Density-matrix bounds for selenoformaldehyde (H₂CSe) as the C–Se bond stretches, (10e, 9o)

The model geometry is planar C2v, with these bond lengths in Å: C–Se 1.74; each C–H 1.10. Angle: H1–C–H2 116°. From there C–Se is set to r = 1.5, 1.74, 2.1, 2.5, 3 and 3.5 Å, the pieces moving rigidly. At each point H is the Coulomb Hamiltonian of 10 electrons in the 9 natural orbitals of a ¹A₁ CASSCF/cc-pVDZ solution, with 16 inner orbitals (8 a₁, 1 a₂, 3 b₁, 4 b₂) kept full. This finite model is defined by its integrals in double precision, and its lower bounds say nothing about the continuum.

Orbitals at 1.74 Å (C2v labels; main atomic weights):
1 (a₁): Se 4s
2 (a₁): σ(C–H); C 2s 45%, H 1s 40%
3 (b₂): σ(C–H); C 2p 55%, H 1s 43%
4 (a₁): σ(C–Se); Se 4p 48%, C 2p 39%
5 (b₁): π(C–Se); Se 4p 56%, C 2p 43%
6 (b₁): π*(C–Se); C 2p 56%, Se 4p 43%
7 (a₁): σ*(C–Se); Se 4p 44%, C 2s 22%, C 2p 20%
8 (a₁): σ*(C–H); H 1s 53%, C 2s 21%
9 (b₂): σ*(C–H); H 1s 53%, C 2p 38%

E(r) is H's lowest singlet eigenvalue, in millihartree (mEh) from −2438.799 hartree. The correlation energy will mean its depth below the restricted Hartree–Fock solution of H that is reached from Φ, the closed-shell determinant of these orbitals with most weight in that state. How do the lower bounds hold up along this path, and do MP2 or coupled cluster fall below them?

Energy bounds are rounded outwards (lower ones down, upper ones up), and MP2, CCSD and CCSD(T) energies towards E. The bounds' gaps, and the percentages that follow, come from the printed numbers.

⟨H⟩ is linear in the one- and two-electron density matrices (the moments), so its minimum under conditions that every state obeys is a lower bound, here certified in interval arithmetic. The minimizing moments are called the optimum. With annihilators a, occupations n = a†a and their total N, ⟨B†B⟩ ≥ 0 for any linear combination B of monomials aa (D), a†a† (Q) or a†a (G). For aaa (T1) or a†aa (T2), the three-electron terms cancel in ⟨B†B + BB†⟩ ≥ 0. The moments are spin-invariant, and obey the sum rules ⟨X(N − 10)⟩ = ⟨XS_z⟩ = 0 for X = 1 or a†a.

Full CI gives the trial state Ψ (¹A₁), which is numerically exact, so the gaps below are the lower bounds' own slack.
r | natural occupations | weight of Φ | correlation energy | E ≤
1.5 Å | 2.00 1.98 1.98 1.98 1.94 0.06 0.02 0.02 0.02 | 0.94 | 96.6 | −36.888
1.74 Å | 2.00 1.98 1.98 1.97 1.90 0.10 0.03 0.02 0.02 | 0.92 | 111 | −111.340
2.1 Å | 2.00 1.98 1.97 1.93 1.79 0.21 0.07 0.02 0.02 | 0.85 | 136 | −76.826
2.5 Å | 2.00 1.98 1.97 1.84 1.57 0.43 0.17 0.02 0.02 | 0.71 | 151 | −12.524
3 Å | 2.00 1.98 1.97 1.54 1.21 0.79 0.46 0.02 0.02 | 0.44 | 149 | 31.455
3.5 Å | 2.00 1.98 1.97 1.28 1.07 0.93 0.72 0.02 0.02 | 0.28 | 154 | 44.158

Lower bounds, with each gap as a share of the correlation energy:
r | DQ | DQG | DQG+T1 | DQG+T1+T2
1.5 Å | −532 (513%) | −50.76 (14%) | −41.29 (4.6%) | −37.235 (0.36%)
1.74 Å | −651 (486%) | −128.33 (15%) | −117.06 (5.2%) | −111.858 (0.47%)
2.1 Å | −735 (484%) | −98.4 (16%) | −84.87 (5.9%) | −77.854 (0.76%)
2.5 Å | −824 (537%) | −36.9 (16%) | −22.13 (6.4%) | −14.358 (1.2%)
3 Å | −884 (614%) | 9.6 (15%) | 23.46 (5.4%) | 30.230 (0.82%)
3.5 Å | −936 (636%) | 25.78 (12%) | 38.52 (3.7%) | 43.588 (0.37%)
mean seconds | 0.3 | 0.6 | 1.4 | 9.3

Next is the DQG optimum, uncertified. An eigenvalue is the least value of a condition's mean square over B with coefficients of norm 1 (– if above −10⁻⁵).
r | DQG gap | largest difference from Ψ's occupations | T1 eigenvalue | T2 eigenvalue | gap closed by T1
1.5 Å | 13.872 | 0.0093 | −0.0072 | −0.011 | 68%
1.74 Å | 16.99 | 0.013 | −0.0089 | −0.013 | 66%
2.1 Å | 21.574 | 0.012 | −0.013 | −0.020 | 63%
2.5 Å | 24.376 | 0.051 | −0.023 | −0.037 | 61%
3 Å | 21.855 | 0.046 | −0.033 | −0.060 | 63%
3.5 Å | 18.378 | 0.057 | −0.042 | −0.075 | 69%

At 1.74 Å, Ψ has the leading weights |222220000⟩ 0.915, |222202000⟩ 0.037, |222111100⟩ 0.013 (digits are occupations of that point's natural orbitals, in order). The DQG optimum violates T1, for example on orbitals 2 [σ(C–H)], 5 [π(C–Se)], 6 [π*(C–Se)] and 8, 9 [σ*(C–H)]. Take B₁ = a₉↓a₈↑a₅↑ and B₂ = a₉↓a₆↑a₂↑ (braces are anticommutators).
rounded mean of | Ψ | DQG
{B₁†, B₁} = n₅↑n₈↑n₉↓ + (1−n₅↑)(1−n₈↑)(1−n₉↓) = 1 − n₅↑ − n₈↑ − n₉↓ + n₅↑n₈↑ + n₅↑n₉↓ + n₈↑n₉↓ | 0.0495 | 0.0552
{B₂†, B₂} = n₂↑n₆↑n₉↓ + (1−n₂↑)(1−n₆↑)(1−n₉↓) | 0.0066 | 0.0001
{B₁†, B₂} = [n₉↓ + (1−n₉↓)]a†₅↑a†₈↑a₆↑a₂↑ = a†₅↑a†₈↑a₆↑a₂↑ | −0.0093 | −0.0124
In the last column the cross term's size exceeds the Cauchy–Schwarz limit √(0.0552×0.0001) = 0.0023. For B = B₁ + 3B₂, ⟨B†B + BB†⟩ = 0.0552 + 9×0.0001 − 6×0.0124 = −0.0183, against 0.0531 in Ψ. Alone, this 2×2 block gives E ≥ −128.24, closing 0.5% of the gap.

That optimum also violates T2, for example on orbitals 2, 3 [σ(C–H)], 5 [π(C–Se)], 6 [π*(C–Se)] and 8 [σ*(C–H)]. Take B₁ = a†₃↓a₈↑a₅↑ and B₂ = a†₃↓a₆↑a₂↑.
rounded mean of | Ψ | DQG
{B₁†, B₁} = (1−n₃↓)n₅↑n₈↑ + n₃↓(1−n₅↑)(1−n₈↑) = n₃↓ − n₃↓n₅↑ − n₃↓n₈↑ + n₅↑n₈↑ | 0.0498 | 0.0544
{B₂†, B₂} = n₂↑(1−n₃↓)n₆↑ + (1−n₂↑)n₃↓(1−n₆↑) | 0.0059 | 0.0007
{B₁†, B₂} = [(1−n₃↓) + n₃↓]a†₅↑a†₈↑a₆↑a₂↑ = a†₅↑a†₈↑a₆↑a₂↑ | −0.0093 | −0.0124
In the last column the cross term's size exceeds the Cauchy–Schwarz limit √(0.0544×0.0007) = 0.0062. For B = B₁ + 3B₂, ⟨B†B + BB†⟩ = 0.0544 + 9×0.0007 − 6×0.0124 = −0.0137, against 0.0471 in Ψ. Alone, this 2×2 block gives E ≥ −128.29, closing 0.2% of the gap.

At 2.5 Å, where the DQG gap is largest in mEh, Ψ has the leading weights |222220000⟩ 0.706, |222202000⟩ 0.160, |222111100⟩ 0.049. The DQG optimum violates T1, for example on orbitals 5 [π(C–Se)], 6 [π*(C–Se)] and 7 [σ*(C–Se)]. Take B₁ = a₇↓a₆↑a₅↑ and B₂ = a₇↑a₆↑a₅↓.
rounded mean of | Ψ | DQG
{B₁†, B₁} = n₅↑n₆↑n₇↓ + (1−n₅↑)(1−n₆↑)(1−n₇↓) = 1 − n₅↑ − n₆↑ − n₇↓ + n₅↑n₆↑ + n₅↑n₇↓ + n₆↑n₇↓ | 0.024 | 0.016
{B₂†, B₂} = n₅↓n₆↑n₇↑ + (1−n₅↓)(1−n₆↑)(1−n₇↑) | 0.002 | 0.000
{B₁†, B₂} = [n₆↑ + (1−n₆↑)]a†₅↑a†₇↓a₇↑a₅↓ = a†₅↑a†₇↓a₇↑a₅↓ | 0.002 | 0.011
In the last column B₂ has a mean square of about zero, which by Cauchy–Schwarz leaves no room for such a cross term. For B = B₁ − 2B₂, ⟨B†B + BB†⟩ = 0.016 + 4×0.000 − 4×0.011 = −0.028, against 0.024 in Ψ. Alone, this 2×2 block gains next to nothing.

That optimum also violates T2, for example on orbitals 4 [σ(C–Se)], 5 [π(C–Se)], 6 [π*(C–Se)] and 7 [σ*(C–Se)]. Take B₁ = a†₇↓a₆↑a₄↓ and B₂ = a†₆↓a₆↑a₅↓.
rounded mean of | Ψ | DQG
{B₁†, B₁} = n₄↓n₆↑(1−n₇↓) + (1−n₄↓)(1−n₆↑)n₇↓ = n₇↓ + n₄↓n₆↑ − n₄↓n₇↓ − n₆↑n₇↓ | 0.202 | 0.192
{B₂†, B₂} = n₅↓n₆↑(1−n₆↓) + (1−n₅↓)(1−n₆↑)n₆↓ | 0.031 | 0.027
{B₁†, B₂} = −[n₆↑ + (1−n₆↑)]a†₄↓a†₆↓a₇↓a₅↓ = −a†₄↓a†₆↓a₇↓a₅↓ | −0.069 | −0.082
In the last column the cross term's size exceeds the Cauchy–Schwarz limit √(0.192×0.027) = 0.072. For B = B₁ + 2B₂, ⟨B†B + BB†⟩ = 0.192 + 4×0.027 − 4×0.082 = −0.028, against 0.050 in Ψ. Alone, this 2×2 block gains next to nothing.

At 3.5 Å, Ψ has the leading weights |222220000⟩ 0.284, |222202000⟩ 0.233, |222111100⟩ 0.210. The DQG optimum violates T1, for example on orbitals 4 [σ(C–Se)], 5 [π(C–Se)], 6 [π*(C–Se)] and 7 [σ*(C–Se)]. Take B₁ = a₆↑a₄↓a₄↑ and B₂ = a₇↑a₅↓a₄↑.
rounded mean of | Ψ | DQG
{B₁†, B₁} = n₄↑n₄↓n₆↑ + (1−n₄↑)(1−n₄↓)(1−n₆↑) = 1 − n₄↑ − n₄↓ − n₆↑ + n₄↑n₄↓ + n₄↑n₆↑ + n₄↓n₆↑ | 0.372 | 0.452
{B₂†, B₂} = n₄↑n₅↓n₇↑ + (1−n₄↑)(1−n₅↓)(1−n₇↑) | 0.144 | 0.046
{B₁†, B₂} = [n₄↑ + (1−n₄↑)]a†₄↓a†₆↑a₇↑a₅↓ = a†₄↓a†₆↑a₇↑a₅↓ | 0.228 | 0.183
In the last column the cross term's size exceeds the Cauchy–Schwarz limit √(0.452×0.046) = 0.144. For B = B₁ − 2B₂, ⟨B†B + BB†⟩ = 0.452 + 4×0.046 − 4×0.183 = −0.096, against 0.036 in Ψ. Alone, this 2×2 block, the better of two tried, gives E ≥ 25.96, closing 1.0% of the gap.

MP2, CCSD (iterated from the CISD amplitudes) and CCSD(T) are floating-point values for the same H, on the restricted Hartree–Fock solution that Φ relaxes to. A value below a lower bound is marked with the first rung that shows it. A – means that the method was not run, the reference being too poor, or did not converge. Unmarked values lie above E.
r | HOMO–LUMO gap (hartree) | MP2 | CCSD | CCSD(T)
1.5 Å | 0.63 | −21.7 | −35.95 | −36.53
1.74 Å | 0.49 | −92.7 | −109.61 | −110.75
2.1 Å | 0.37 | −47.2 | −71.7 | −76.42
2.5 Å | 0.32 | 72.3 | 2.5 | −30.3 < DQG+T1
3 Å | 0.34 | 136.9 | 46.3 | 5.7 < DQG
3.5 Å | 0.32 | 159.1 | – | –
CCSD(T) is below this H's exact energy at 2.5 Å and 3 Å, at 3 Å by at least 30.230 − 5.7 = 24.53 mEh (16% of the correlation energy).

One point's lower bound and another's upper bound enclose E(3.5 Å) − E(1.74 Å), which the trial energies put at 155.498.
conditions | at least | at most | width over that
DQG | 25.78 − (−111.340) = 137.12 | 44.158 − (−128.33) = 172.488 | 23%
DQG+T1 | 38.52 − (−111.340) = 149.86 | 44.158 − (−117.06) = 161.218 | 7.3%
DQG+T1+T2 | 43.588 − (−111.340) = 154.928 | 44.158 − (−111.858) = 156.016 | 0.70%
DQG proves that 1.74 Å is the lowest of these points in this orbital space, whereas DQ cannot rule out 1.5 Å, 2.1 Å, 2.5 Å, 3 Å or 3.5 Å.